A Delsarte–Yudin test of a Reed–Solomon code of length 5 and dimension 2 over GF(5) as a ground state of 1/(r² + 1)² on S¹⁹

N = 25 classical particles lie on the unit sphere in ℝ²⁰, and r is the chord between two. The energy E sums 1/(r² + 1)² over all 300 pairs, and E₀ is its minimum. The candidate is the values of all polynomials of degree below 2 over GF(5) at 5 fixed points, with each symbol replaced by a vertex of a regular simplex in ℝ⁴ centred at 0 and the whole vector normalized.

Bounds are rounded outwards (lower ones down, upper ones up). Unlike other decimals, differences from a bound (also as percentages) use its printed value.

Words that differ in w places have the inner product 1 − (1/4)w. Any 2 symbols determine a word, so inclusion–exclusion counts its partners as 20 at w = 4, 4 at w = 5.

With t = x·y = 1 − r²/2, a pair has f(t) = 1/(3 − 2t)². The zonal polynomials of S¹⁹ are P₁ = t, P₂ = (20t² − 1)/19, P₃ = (22t³ − 3t)/19, … Decimals are calculated from unrounded values, and then rounded.
t | partners n | f | P₂ | P₃
−1/4 | 4 | 4/49 | 1/76 | 13/608
0 | 20 | 1/9 | −1/19 | 0
So E/N = ½ Σ n f = 562/441. The candidate's structure factors S_k = 1 + Σ n P_k are S₁ = 0, S₂ = 0, S₃ = 165/152, so it's a 2-design. Any configuration's S_k are sums of squares, and for h = Σ c_k P_k,
2E/N = 25c₀ − h(1) + Σ n (f − h) + Σ_(k≥1) c_k S_k.
A bound needs h ≤ f and c₁, c₂, … ≥ 0.

Interpolating f at its own −1/4, −1/4, 0, 0 gives Newton coefficients 4/49, 32/343, 304/3087, 832/9261, and h = 5477/46305 + (16340/101871) P₁ + (6308/46305) P₂ + (7904/101871) P₃. It proves E₀/N ≥ 1.23226, and misses the candidate by (c₃S₃)/2 ≈ 0.0421.

In an ideal 2-design, the 24 partners would have Σt = −1, Σt² = 1/4. Radau quadrature puts them at −1 and the root of 92t + 3, with weights 0.22, 23.78. The divided differences of f at −1, −3/92, −3/92 are
order 0: 1/25, 2116/19881, 2116/19881
order 1: 34132/497025, 0.1388917
order 2: 0.07258599
Newton's products expand as
t + 1 = 1 + P₁
(t + 1)(t + 3/92) = 19/230 + (95/92) P₁ + (19/20) P₂
So h = 0.1146688 + 0.1436255 P₁ + 0.06895669 P₂. The slack f − h = (8464/70080525)(t + 1)(t + 3/92)²(1254 − 601t)/(3/2 − t)² is nonnegative on [−1, 1). Hence E₀/N ≥ (25c₀ − h(1))/2 ≈ (25 × 0.1146688 − 0.327251)/2, and
1.26973 ≤ E₀/N ≤ 1.27438.

These bounds differ by 0.00465, which is 2.9% of the 0.158 saved over random positions. Of the slack, 84.6% comes from t = −1/4 and 15.4% from t = 0. The best of 100 numerical descents has the candidate's energy, to 0.01% of the gap, so its optimality is left open here.

Lower degrees give 1.262 (degree 1, contacts at −0.042).